The saturation field of a Heisenberg magnet on a triangle with three tails

Site i has spin sᵢ and spin vector Sᵢ (ħ = 1). When −BΣᵢ Sᵢᶻ is added, the fully polarized state is a ground state exactly when B ≥ B*. Enclose B* for
  (a) H = S₁·S₂ + S₁·S₃ + 2S₁·S₄ + S₂·S₃ + 2S₂·S₅ + 2S₃·S₆, with all spins 1/2
  (b) H = S₁·S₂ + S₁·S₃ + 3S₁·S₄ + S₂·S₃ + 3S₂·S₅ + 3S₃·S₆, with all spins 1/2
  (c) H = S₁·S₂ + S₁·S₃ + 3S₁·S₄ + S₂·S₃ + 3S₂·S₅ + 3S₃·S₆, with all spins 3/2
  (d) H = 2S₁·S₂ + S₁·S₃ + 2S₁·S₄ + S₂·S₃ + 2S₂·S₅ + S₃·S₆, with all spins 1/2

Bounds are rounded outwards (lower ones down, upper ones up). Percentages come from the rounded numbers as printed.

(a) Put nᵢ = sᵢ − Sᵢᶻ ≥ 0 and let J be the couplings. Counted from the polarized state, the energy is Σ Jnᵢnⱼ + Σ (B − Σⱼ Jsⱼ)nᵢ plus the transverse exchange. With |A|² = A†A, that exchange is the cross part of W/2, where
  W = |S₁⁺ + 2S₄⁺|² + |S₂⁺ + 2S₅⁺|² + |S₃⁺ + 2S₆⁺|² + |S₁⁺ + S₂⁺ + S₃⁺|².
The rest of W is Σ κᵢSᵢ⁻Sᵢ⁺, and Sᵢ⁻Sᵢ⁺ = nᵢ(2sᵢ + 1 − nᵢ) ≤ 2sᵢnᵢ. Both W and Σ Jnᵢnⱼ are nonnegative and can be dropped. So no number of flips lowers the energy once B ≥ Σⱼ Jsⱼ + κᵢsᵢ at every site:
site | Σⱼ Jsⱼ | κᵢ | field
1 | 2 | 1 + 1 = 2 | 3
2 | 2 | 1 + 1 = 2 | 3
3 | 2 | 1 + 1 = 2 | 3
4 | 1 | 4 | 3
5 | 1 | 4 | 3
6 | 1 | 4 | 3
So B* ≤ 3.

One magnon, made by Σ uᵢSᵢ⁻, lowers the energy if B < Σ Jsᵢsⱼ(uᵢ − uⱼ)²/Σ sᵢuᵢ². With u = (0, 2, −2, 0, −1, 1),
  B* ≥ [(1/2)·2² + (1/4)·4² + 3²]/[2² + 1²] = 3. The bounds meet, so B* = 3.

(b) Now
  W = (1/5)|3S₁⁺ + 5S₄⁺|² + (1/5)|3S₂⁺ + 5S₅⁺|² + (1/5)|3S₃⁺ + 5S₆⁺|² + (1/30)|6S₁⁺ + 5S₂⁺ + 5S₃⁺|² + (1/330)|11S₂⁺ + 5S₃⁺|² + (16/55)|S₃⁺|².
It is enough that B reach these fields:
site | Σⱼ Jsⱼ | κᵢ | field
1 | 5/2 | 9/5 + 6/5 = 3 | 4
2 | 5/2 | 9/5 + 5/6 + 11/30 = 3 | 4
3 | 5/2 | 9/5 + 5/6 + 5/66 + 16/55 = 3 | 4
4 | 3/2 | 5 | 4
5 | 3/2 | 5 | 4
6 | 3/2 | 5 | 4
So B* ≤ 4.

With u = (5, −2, −3, −3, 1, 2),
  B* ≥ [(1/4)·7² + 8² + (1/4)·1² + (3/4)·3² + (3/4)·5²]/[(1/2)·5² + 2² + 3² + (1/2)·1²] = 51/13 ≥ 3.9230.

Hence 3.9230 ≤ B* ≤ 4, a gap of 2.0% of the lower bound. Numerically (uncertified) B* ≈ 3.9271, so the upper bound has 95% of the slack.

(c) Now
  W = (1/5)|3S₁⁺ + 5S₄⁺|² + (1/5)|3S₂⁺ + 5S₅⁺|² + (1/5)|3S₃⁺ + 5S₆⁺|² + (1/30)|6S₁⁺ + 5S₂⁺ + 5S₃⁺|² + (1/330)|11S₂⁺ + 5S₃⁺|² + (16/55)|S₃⁺|².
It is enough that B reach these fields:
site | Σⱼ Jsⱼ | κᵢ | field
1 | 15/2 | 9/5 + 6/5 = 3 | 12
2 | 15/2 | 9/5 + 5/6 + 11/30 = 3 | 12
3 | 15/2 | 9/5 + 5/6 + 5/66 + 16/55 = 3 | 12
4 | 9/2 | 5 | 12
5 | 9/2 | 5 | 12
6 | 9/2 | 5 | 12
So B* ≤ 12.

With u = (8, −6, −2, −5, 4, 1),
  B* ≥ [(9/4)·14² + 9·10² + (27/4)·13² + (9/4)·4² + (27/4)·3²]/[(3/2)·8² + (3/2)·6² + (3/2)·2² + (3/2)·5² + (3/2)·4² + (3/2)·1²] = 1719/146 ≥ 11.7739.

Hence 11.7739 ≤ B* ≤ 12, a gap of 1.9% of the lower bound. Numerically B* ≈ 11.7812, so the upper bound has 97% of the slack.

(d) Now
  W = (2/3)|S₁⁺ + 3S₄⁺|² + (2/3)|S₂⁺ + 3S₅⁺|² + (1/7)|S₃⁺ + 7S₆⁺|² + (1/21)|7S₁⁺ + 6S₂⁺ + 3S₃⁺|² + (1/273)|13S₂⁺ + 3S₃⁺|² + (400/91)|S₃⁺|².
It is enough that B reach these fields:
site | Σⱼ Jsⱼ | κᵢ | field
1 | 5/2 | 2/3 + 7/3 = 3 | 4
2 | 5/2 | 2/3 + 12/7 + 13/21 = 3 | 4
3 | 3/2 | 1/7 + 3/7 + 3/91 + 400/91 = 5 | 4
4 | 1 | 6 | 4
5 | 1 | 6 | 4
6 | 1/2 | 7 | 4
So B* ≤ 4.

With u = (3, −3, 0, −1, 1, 0),
  B* ≥ [(1/2)·6² + (1/2)·3² + 4²]/[3² + 1²] = 3.85.

Hence 3.85 ≤ B* ≤ 4, a gap of 3.9% of the lower bound. Numerically B* ≈ 3.8508, so the upper bound has over 99% of the slack.